A two-dimensional donor in a three-quarter disc with a Neumann wall: Temple and Lehmann bounds

In effective atomic units, H = −½∇² − 1/r acts in the 2D continuum region r < 5, 0 < φ < 3π/2, with ∂ψ/∂r = 0 at r = 5 and ψ = 0 on the flat part of the boundary. The wave function is regular at r = 0. Enclose E, the second level with the angular factor sin(2φ/3). Levels are counted within that sector.

Bounds, including intermediate ones, are rounded outwards (lower ones down, upper ones up). Gaps and percentages come from the printed numbers.

If E < ρ ≤ E₃, the third level, then (H − E)(H − ρ) ≥ 0. That gives Temple's E ≥ ⟨H⟩ − variance/(ρ − ⟨H⟩) whenever ⟨H⟩ < ρ. A polynomial with two nodes whose local energy Hψ/ψ is proved to exceed 0.643 shows that E₃ does too. Rounding down, take ρ = 0.64.

The angular factor is an eigenfunction of the angular Laplacian with eigenvalue −4/9. Put r = 5x and write the radial function as r^(2/3) f(x). On 0 < x < 1,
  Hf = [−3x f″ − 7f′ − 30f]/(150x).
The measure is x^(7/3) dx, and f needs f′(1) = −(2/3)f(1). The first three basis functions are
  f₁ = 5 − 2x,  Hf₁ = −(68/75)/x + 2/5
  f₂ = 8x − 5x²,  Hf₂ = −(28/75)/x − 14/15 + x
  f₃ = 11x² − 8x³,  Hf₃ = −22/15 − (3/25)x + (8/5)x²
i, j | ⟨fᵢ, fⱼ⟩ | ⟨fᵢ, Hfⱼ⟩ | ⟨Hfᵢ, Hfⱼ⟩
1, 1 | 189/52 | −11187/11375 | 4642/13125
1, 2 | 12339/3952 | −9963/13000 | 6358/24375
2, 2 | 1161/418 | −148887/247000 | 76933/390000
1, 3 | 9045/3344 | −30717/49400 | 171221/853125
2, 3 | 5157/2090 | −265077/543400 | 5870327/37050000
3, 3 | 783/350 | −80649/209000 | 11225837/81510000

The 2×2 secular equation ε² + 0.394429ε + 0.0157761 ≈ 0 has roots −0.34925 and −0.045170 (rounded up), so E ≤ −0.045170. Lehmann's vector, which maximizes the Temple bound, is near
  f = 3f₁ − 4f₂ = 15 − 38x + 20x²,
  Hf = −(92/75)/x + 74/15 − 4x,
with ⟨H⟩ ≈ −0.0462 and variance 0.03353. Subtracting 0.03353/0.6862 ≈ 0.0489 gives E ≥ −0.0951.
The 3×3 secular equation ε³ − 0.215652ε² − 0.276248ε − 0.0201666 ≈ 0 has roots −0.37618, −0.079815 and 0.67166 (rounded up), so E ≤ −0.079815. Lehmann's vector is near
  f = 4f₁ − 7f₂ + 2f₃ = 20 − 64x + 57x² − 16x³,
  Hf = −(76/75)/x + 26/5 − (181/25)x + (16/5)x²,
with ⟨H⟩ ≈ −0.07384 and variance 0.01157. Subtracting 0.01157/0.7138 ≈ 0.01621 gives E ≥ −0.0901.

More polynomials close the gap, which is given relative to Δ = E₃ − E ≈ 0.726:
functions | Ritz upper | Temple with Ritz's vector | Lehmann lower | gap/Δ | seconds
2 | −0.045 | −0.101 | −0.093 | 0.066 | 0.002
3 | −0.079 | −0.091 | −0.090 | 0.015 | 0.003
4 | −0.08238 | −0.08314 | −0.08251 | 1.8e-4 | 0.004
5 | −0.0824721 | −0.0824943 | −0.0824818 | 1.3e-5 | 0.006
7 | −0.0824735671 | −0.0824735713 | −0.0824735695 | 3.3e-9 | 0.009

At ρ = 0.64, raising the lower bound from −0.090 to −0.0824735695 closes 68% of the 3-function gap.

Local-energy bounds on the same level as the outer wall moves:
outer wall's r | lower | upper
3.5 | 0.15975 | 0.15976
4.5 | −0.03896 | −0.03895
5 | −0.08248 | −0.08247
6.5 | −0.12840 | −0.12839
The level crosses zero between r = 3.5 and 4.5.